Casimir bounds for spins 1 on a polyhedron of 10 triangles and 4 quadrilaterals

All 11 sites have spin s = 1. H = Σ J Sᵢ·Sⱼ over 23 bonds:
J = 1 on the path 1–2–…–11, 1–4, 1–11, 2–6, 2–7, 3–5, 3–6, 4–10, 4–11, 5–9, 6–8, 6–9, 7–11, 8–11
Bound E₀, the lowest of its 177,147 energies, by splitting H into solvable pieces.

Bounds are rounded outwards (lower ones down, upper ones up). Gaps, the slack and its shares come from the printed numbers.

If H is a sum of pieces, E₀ is at least the sum of their lowest eigenvalues. S(A) sums the spins on the sites A, so S(A)² = Σ s(s+1) + 2Σ Sᵢ·Sⱼ. Two such spins of sizes a and b, coupled to c (written a ⊗ b → c), have S(A)·S(B) = [c(c+1) − a(a+1) − b(b+1)]/2. Images are under the 4 symmetries generated by (1 10)(2 9)(3 5)(7 8) and (3 7)(4 11)(5 8).

Minimizing each bond, E₀ ≥ −23×1×(1 + 1) = −46. That would need S₆·S(2,3,5,7,8,9) = −6×2 = −12, below its minimum −7.

A star is a site with some of its neighbours. A linear program shares the couplings among stars:
  0.5 S₆·S(2,3,5,7,8,9) ≥ −0.5×1×(6 + 1) = −3.5
  0.5 S₄·S(1,3,5,10,11) ≥ −0.5×1×(5 + 1) = −3; likewise S₁₁·S(1,4,7,8,10)
  0.5 S₂·S(1,3,6,7) ≥ −0.5×1×(4 + 1) = −2.5; likewise S₉·S(5,6,8,10)
  0.5 S₃·S(2,4,5,6) ≥ −0.5×1×(4 + 1) = −2.5; likewise S₅·S(3,4,6,9), S₇·S(2,6,8,11) and S₈·S(6,7,9,11)
  0.5 S₁·S(2,4,11) ≥ −0.5×1×(3 + 1) = −2; likewise S₁₀·S(4,9,11)
Pairs in several pieces get their full J: 2×0.5 = 1 on 1–2, 1–4, 2–3, 2–6, 3–4, 3–5, 3–6, 4–11 (and pairs equivalent by symmetry). So E₀ ≥ −3.5 − 2×3 − 2×2.5 − 4×2.5 − 2×2 = −28.5. No weights do better: ⟨Sᵢ·Sⱼ⟩ = −1.5 on 1–2, 2–6, 4–11, 6–9, 9–10; −1.25 on 1–4, 1–11, 4–10, 10–11; −1 on 2–3, 2–7, 3–4, 3–6, 4–5, 5–6, 5–9, 6–7, 6–8, 7–11, 8–9, 8–11; −2 on 3–5, 7–8 obeys all such inequalities at this energy. But it makes S(1,4,11)² = 6 + 2×(−2×1.25 − 1.5) = −2, below its minimum 0.

Adding triangles:
  0.5 S₆·S(3,5,7,8) ≥ −0.5×1×(4 + 1) = −2.5
  0.5 S₁·S(2,4,11) ≥ −0.5×1×(3 + 1) = −2; likewise S₁₀·S(4,9,11)
  0.5 S₂·S(1,3,7) ≥ −0.5×1×(3 + 1) = −2; likewise S₉·S(5,8,10)
  0.25 S(1,4,11)² ≥ 0; likewise S(4,10,11)²
  0.25 S(2,3,6)² ≥ 0; likewise S(2,6,7)², S(5,6,9)² and S(6,8,9)²
  0.5 S(3,4,5)² ≥ 0; likewise S(7,8,11)²
Pairs in several pieces get their full J: 2×0.5 = 1 on 1–2, 1–4, 2–3, 2–6, 3–6, 4–11 (and pairs equivalent by symmetry). Subtract the squares' s(s+1) terms, 7.5×2 = 15. So E₀ ≥ −2.5 − 2×2 − 2×2 − 15 = −25.5. Bicliques such as S(1,3)·S(2,4) gain nothing.

Any state's mean energy bounds E₀ from above. A collinear state with 2, 4, 6, 9, 11 down frustrates 2–6, 3–5, 4–11, 6–9, 7–8 and gives −18×1 + 5×1 = −13. In a coupled state Sᵢ acts as gᵢS(A) (projection theorem), with g = 1 at first. Joining A to B adds the energy K times the product S(A)·S(B), where K = Σ J gᵢgⱼ over the bonds between them:
  Align S(1,3,7) to 3: g = 1/3.
  Align S(4,6,11) to 3: g = 1/3, inner bonds 1×1 = 1.
  Align S(5,8,10) to 3: g = 1/3.
  S(5,8,10) with S₉, 3 ⊗ 1 → 2: product (6 − 12 − 2)/2 = −4, K = 3×1×(1/3) = 1, energy −4; g scales by (12 − 4)/6 = 4/3 and −1/3.
  S(1,3,7) with S₂, 3 ⊗ 1 → 2: product (6 − 12 − 2)/2 = −4, K = 3×1×(1/3) = 1, energy −4; g scales by (12 − 4)/6 = 4/3 and −1/3.
  S(1,2,3,7) with S(5,8,9,10), 2 ⊗ 2 → 4: product (20 − 6 − 6)/2 = 4, K = 2×1×(4/9)×(4/9) = 32/81, energy 128/81; g scales by 1/2 and 1/2.
  S(1,2,3,5,7,8,9,10) with S(4,6,11), 4 ⊗ 3 → 1: product (2 − 20 − 12)/2 = −15, K = 12×1×(2/9)×(1/3) + 2×1×(−1/6)×(1/3) = 7/9, energy −35/3.
So E₀ ≤ 1 − 2×4 + 128/81 − 35/3 = −1384/81, with S = 1.

method | certified E₀ | relative gap to −17.998
23 bonds | ≥ −46.000 | 156%
+ 183 stars | ≥ −28.500 | 58%
+ 10 triangles | ≥ −25.500 | 42%
+ 13 bicliques | ≥ −25.500 | 42%
+ mixtures of S(A)², S(B)², S(A)·S(B) on pairs, ≤ 6 connected sites, stars or bicliques (0.2 s) | ≥ −19.702 | 9.5%
SDP, ⟨O†O⟩ ≥ 0 for O linear in the spins (20 moments, <0.1 s) | ≥ −26.073 | 45%
SDP, O quadratic (456 moments, 0.5 s) | ≥ −18.352 | 2.0%
collinear | ≤ −13.000 | 28%
coupled | ≤ −17.086 | 5.1%
matrix-product state (80 multiplets kept, S = 1, 2 s) | ≤ −17.998 | 0

Uncertified ⟨Sᵢ·Sⱼ⟩, averaged over images, in the matrix-product state (coupled state in brackets): −1.237 (−1.333) on 1–2, −1.165 (−1.111) on 1–4, −1.313 (−1.333) on 2–3, 0.696 (0.833) on 2–6, −1.152 (−1.111) on 3–4, 0.639 (0.790) on 3–5, −1.125 (−1.111) on 3–6, 0.831 (1.000) on 4–11. The last split's slack, −17.998 + 25.5 = 7.502, divides among its pieces by how far their means in that state (from unrounded correlations) exceed their minima:
piece | mean | minimum | share with images
0.5 S(3,4,5)² | 1.33 | 0 | 35%
0.25 S(2,3,6)² | 0.63 | 0 | 34%
0.25 S(1,4,11)² | 0.75 | 0 | 20%
0.5 S₁·S(2,4,11) | −1.78 | −2 | 6%
0.5 S₆·S(3,5,7,8) | −2.25 | −2.5 | 3%
0.5 S₂·S(1,3,7) | −1.932 | −2 | 2%